Cutting a C₂₄H₁₆ dianion with five hexagons into fragments: lower bounds in the Hubbard model

The neutral parent is C₂₄H₁₆, with the SMILES C=C1C=CC2=C3C1=C(C1=CC=CC=C1)C1=CC=CC=C1C3=CC=C2. Its 24 carbons, numbered in that order, have one π orbital each, and the 28 bonds are 1–2–…–14, 15–16–…–24, 2–7, 5–24, 6–21, 8–15, 9–14 and 15–20. The Hamiltonian is H = −t Σ hᵢⱼ + U Σ nᵢ↑nᵢ↓, where hᵢⱼ = Σσ (c†ᵢσ cⱼσ + h.c.) hops along a bond. Here t = 1 and U = 3, so energies are in units of t.

We bound E₀, the lowest energy of this finite lattice model with 26 π electrons, using interacting pieces of at most six atoms.

Bounds are rounded outwards (lower ones down, upper ones up, after a tiny safety margin that can shift even round values), unless marked “about”. Gaps and percentages come from the printed numbers.

From above, the best determinant found, with Sᶻ = 1, gives −11.791 and a matrix-product state of bond dimension 300 gives E₀ ≤ −14.646, with a hopping energy of −29.3. For a lower bound, put xᵢ = nᵢ − 1 and qᵢ = xᵢ²/2. Since Σxᵢ = 2, the on-site terms equal 3Σqᵢ + 3, and any multiple μ(Σxᵢ − 2) can be subtracted. If H is cut into pieces, E₀ is at least the sum of their lowest eigenvalues, each taken over all electron numbers N and spins S (Anderson's bound).

Start with the bonds. Each term is shared equally among those of the 28 pieces that contain it. Here μ = 2.4, which leaves a constant of 7.8. Like pieces share a row.

piece | how many | N, S | energy ≥
−h₁₂ + 3q₁ + q₂ − 2.4x₁ − 0.8x₂ | 1 | 3, 1/2 | −1.645
−h₂₃ + q₂ + 1.5q₃ − 0.8x₂ − 1.2x₃ | 8 | 2, 0 | −1.492
−h₂₇ + q₂ + q₇ − 0.8(x₂ + x₇) | 9 | 2, 0 | −1.562
−h₃₄ + 1.5(q₃ + q₄) − 1.2(x₃ + x₄) | 10 | 3, 1/2 | −1.451

So E₀ ≥ 7.8 − 1.645 − 8×1.492 − 9×1.562 − 10×1.451 = −34.349. The pieces' ground states disagree: ⟨q₃⟩ is 0.181 in {2, 3} but 0.250 in {3, 4} (the symmetry-averaged trial state has 0.158). Moving a little of a term to the piece where it contributes the higher energy raises the sum.

The next table tunes the shares, then adds a free-electron piece that spans the whole graph (its minimum is −Σ|one-electron levels|), and then lets overlapping pieces trade terms Sᵢ·Sⱼ, xᵢxⱼ and longer hops that cancel in the sum. Each entry has its own tuned μ. A piece that lies inside a larger one is dropped. A linking piece is a bond that those rings miss, with its neighbours if that makes at most six.

pieces | how many | atoms in each | equal | tuned | free piece | trades | gap/hopping energy | seconds
bonds | 28 | 2 | −33.83 | −33.63 | −23.25 | −23.25 | 29% | 4.8
stars (an atom and its neighbours) | 23 | 3–4 | −20.13 | −18.56 | −18.51 | −17.96 | 11% | 8.9
connected triples | 41 | 3 | −22.95 | −21.94 | −20.01 | −19.28 | 16% | 18
hexagons with linking pieces | 7 | 4–6 | −18.24 | −17.51 | −17.13 | −16.79 | 7.3% | 36
connected sets of four | 71 | 4 | −22.75 | −17.94 | −17.92 | −17.26 | 8.9% | 190
bonds with all their neighbours | 27 | 4–6 | −20.00 | −17.54 | −17.52 | −16.56 | 6.5% | 130

For the bonds with all their neighbours, the three steps remove 46%, 0.4% and 18% of the equal shares' gap. Without the free piece, the tuned bonds do worse than simply dropping U, which gives about −32.68.

Here is a whole certificate on the hexagons with linking pieces, with the shares from the column “free piece” rounded. Here μ = 1, which leaves a constant of 5. A piece's slack is its mean in the trial state less its bound.

piece | copies | N, S | energy ≥ | slack
−0.95h₁₂ − 0.5h₂₃ − 0.55h₂₇ + 3q₁ + 2.45q₂ + 0.3q₃ + 0.35q₇ − x₁ − 0.65x₂ − 0.05(x₃ + x₇) | 1 | 4, 1 | −1.494 | 0.113
−0.45h₂₃ − 0.25h₂₇ − 0.95h₃₄ − 0.8h₄₅ − 0.35h₅₆ − 0.3h₆₇ + 0.55q₂ + 2.7q₃ + 3q₄ + 1.45q₅ + 1.05q₆ + 1.15q₇ − 0.3x₂ − 0.95x₃ − x₄ − 0.4(x₅ + x₆) − 0.45x₇ | 1 | 7, 1/2 | −2.307 | 0.368
−0.35h₅₆ − 0.75h₅,₂₄ − 0.3h₆,₂₁ − 0.6h₂₁,₂₂ − 0.95(h₂₂,₂₃ + h₂₃,₂₄) + 1.55q₅ + q₆ + 1.9q₂₁ + 3(q₂₂ + q₂₃ + q₂₄) − 0.5(x₅ + x₂₁) − 0.25x₆ − 0.95(x₂₂ + x₂₃ + x₂₄) | 1 | 6, 0 | −2.708 | 0.335
−0.3h₆₇ − 0.25(h₆,₂₁ + h₂₀,₂₁) − 0.2h₇₈ − 0.15(h₈,₁₅ + h₁₅,₂₀) + 0.95q₆ + 1.05q₇ + 0.35q₈ + 0.45q₁₅ + 0.8q₂₀ + 1.1q₂₁ − 0.25(x₆ + x₂₀) − 0.3x₇ − 0.2x₈ − 0.15x₁₅ − 0.35x₂₁ | 1 | 7, 1/2 | −0.879 | 0.361
−0.45h₇₈ − 0.8h₈₉ − 0.55h₈,₁₅ − 0.25(h₉,₁₀ + h₉,₁₄) + 0.45q₇ + 2.65q₈ + 1.5q₉ + 0.15(q₁₀ + q₁₄) + 0.5q₁₅ − 0.1(x₇ + x₁₅) − 0.7x₈ − 0.3x₉ − 0.05(x₁₀ + x₁₄) | 1 | 7, 1/2 | −1.680 | 0.341
−0.7(h₉,₁₀ + h₉,₁₄) − (h₁₀,₁₁ + h₁₁,₁₂ + h₁₂,₁₃ + h₁₃,₁₄) + 1.5q₉ + 2.85(q₁₀ + q₁₄) + 3(q₁₁ + q₁₂ + q₁₃) − 0.65x₉ − 0.95(x₁₀ + x₁₄) − (x₁₁ + x₁₂ + x₁₃) | 1 | 6, 0 | −4.012 | 0.080
−0.8h₁₅,₁₆ − 0.5h₁₅,₂₀ − (h₁₆,₁₇ + h₁₇,₁₈) − 0.95h₁₈,₁₉ − 0.7h₁₉,₂₀ + 2.05q₁₅ + 3(q₁₆ + q₁₇ + q₁₈ + q₁₉) + 2.2q₂₀ − 0.7x₁₅ − (x₁₆ + x₁₇ + x₁₈) − 0.95x₁₉ − 0.65x₂₀ | 1 | 7, 1/2 | −3.490 | 0.249
−0.05(h₁₂ + h₂₃ + h₃₄ + h₉,₁₀ + h₉,₁₄ + h₁₈,₁₉ + h₂₂,₂₃ + h₂₃,₂₄) − 0.2(h₂₇ + h₄₅ + h₈₉ + h₁₅,₁₆) − 0.3(h₅₆ + h₈,₁₅ + h₁₉,₂₀) − 0.25h₅,₂₄ − 0.4(h₆₇ + h₂₁,₂₂) − 0.45h₆,₂₁ − 0.35(h₇₈ + h₁₅,₂₀) − 0.75h₂₀,₂₁ − 0.05(x₂ + x₉ + x₁₅ + x₁₉ + x₂₂ + x₂₃ + x₂₄) − 0.1(x₅ + x₆ + x₇ + x₈ + x₂₀) − 0.15x₂₁ | 1 | free | −5.641 | 0.717

So E₀ ≥ 5 − 1.494 − 2.307 − 2.708 − 0.879 − 1.680 − 4.012 − 3.490 − 5.641 = −17.211. The slacks add up to 2.564, which is this certificate's gap up to rounding, and 28% of that lies in the free piece. The best entry in the table of all the cuts gives −16.56 ≤ E₀ ≤ −14.646.